Ranking 4 shapes of H₆⁵⁺

Shape I: Sites 1–6 are fixed in the xy plane at (0,1), (1,0), (2,1), (4,1), (5,2) and (6,1), with x in units of 0.45 and y in units of 0.45√3.
Shape II: Sites 1–6 are fixed in the xy plane at (0,0), (1,1), (3,1), (4,2), (5,1) and (7,1), with x in units of 0.45 and y in units of 0.45√3.
Shape III: Sites 1–6 are fixed in the xy plane at (0,0), (2,0), (4,0), (5,1), (7,1) and (9,1), with x in units of 0.45 and y in units of 0.45√3.
Shape IV: Sites 1–6 are fixed in the xy plane at (0,1), (1,0), (3,0), (4,1), (6,1) and (8,1), with x in units of 0.45 and y in units of 0.45√3.
Each site holds a proton. An electron in ℝ³ has H = −½Δ − Σ Zᵢ/rᵢ in atomic units, Zᵢ being the 6 charges and rᵢ its distances to them. How do I, II, III and IV rank by the ground energy E, and by E + U with the nuclear repulsion U?

Bounds are rounded outwards (lower ones down, upper ones up). Differences and the percentage come from the printed bounds.

First, each one's point group, its repulsion, and the upper bound from an atomic orbital exp(−Zᵢrᵢ) on the best site:
I (C₂h): U = 7/0.9 + 2/√2.43 + 2/1.8 + 3/√5.67 + 1/2.7 is in [11.8021, 11.8022]. Site 3 feels the potential 3/0.9 + 1/1.56 + 1/1.8 ≈ 4.53, and gives E ≤ −3.86.
II (Cs): U = 6/0.9 + 3/√2.43 + 2/1.8 + 2/√5.67 + 1/2.7 + 1/√10.53 is in [11.2207, 11.2208]. Site 3 is as in I.
III (C₂h): U = 5/0.9 + 2/√2.43 + 2/1.8 + 3/√5.67 + 2/√10.53 + 1/√17.01 is in [10.0683, 10.0684]. Site 3 feels the potential 2/0.9 + 1/1.56 + 1/1.8 + 1/2.38 ≈ 3.84, and gives E ≤ −3.51.
IV (Cs): U = 5/0.9 + 3/√2.43 + 2/1.8 + 2/√5.67 + 1/2.7 + 1/√10.53 + 1/3.6 is in [10.3874, 10.3875]. Site 4 feels the potential 2/0.9 + 1/1.56 + 2/1.8 ≈ 3.97, and gives E ≤ −3.61.

By Lieb's monotonicity theorem, E can't fall if none of the 15 distances shrinks.
E(I) ≤ E(IV): going from one to the other stretches R₁₃ from 0.9 to 1.56, R₁₅ from 2.38 to 2.7, R₁₆ from 2.7 to 3.6, R₂₆ from 2.38 to 3.24, R₃₆ from 1.8 to 2.38 and R₄₆ from 0.9 to 1.8.
E(II) ≤ E(IV): sending II's sites 1–6 to IV's 6, 5, 4, 3, 2, 1 stretches R₁₃ from 1.56 to 1.8, R₁₅ from 2.38 to 3.24, R₁₆ from 3.24 to 3.6, R₂₅ from 1.8 to 2.38 and R₃₅ from 0.9 to 1.56.
E(IV) ≤ E(III): going from one to the other stretches R₁₃ from 1.56 to 1.8, R₁₄ from 1.8 to 2.38, R₁₅ from 2.7 to 3.24 and R₁₆ from 3.6 to 4.12.

Write E = −k²/2. Relative to −½Δ + k²/2, each k/rᵢ has the eigenvalue 1/n on the nth shell of Sturmians (hydrogen orbitals with exponent k) about its site. Raising these to 1/(N+1) past shell N can only strengthen the attraction, and dropping them only weaken it, so finite matrices enclose E (Birman–Schwinger). The table has these enclosures, and how many of the 6 pairs they order.
N | I | II | III | IV | by E | by E+U | time
2 | [−5.20, −3.55] | [−5.16, −3.48] | [−4.84, −2.98] | [−4.90, −3.13] | 0 | 0 | 0.1 s
4 | [−4.79, −4.58] | [−4.74, −4.49] | [−4.29, −3.93] | [−4.40, −4.10] | 4 | 5 | 0.1 s
6 | [−4.758, −4.717] | [−4.705, −4.661] | [−4.229, −4.160] | [−4.350, −4.294] | 6 | 6 | 0.3 s
8 | [−4.752, −4.737] | [−4.699, −4.683] | [−4.219, −4.195] | [−4.342, −4.322] | 6 | 6 | 0.7 s
10 | [−4.7497, −4.7429] | [−4.6962, −4.6887] | [−4.216, −4.204] | [−4.3387, −4.3296] | 6 | 6 | 2.7 s

With the best bounds above, the differences in E are II − I in [0.046, 0.061], IV − II in [0.350, 0.367] and III − IV in [0.113, 0.135]. So I < II < IV < III. The widest enclosure is 2.3% of the least difference between I and III, 0.5269. The differences in E + U are IV − III in [0.184, 0.206], II − IV in [0.466, 0.484] and I − II in [0.520, 0.535]. So III < IV < II < I.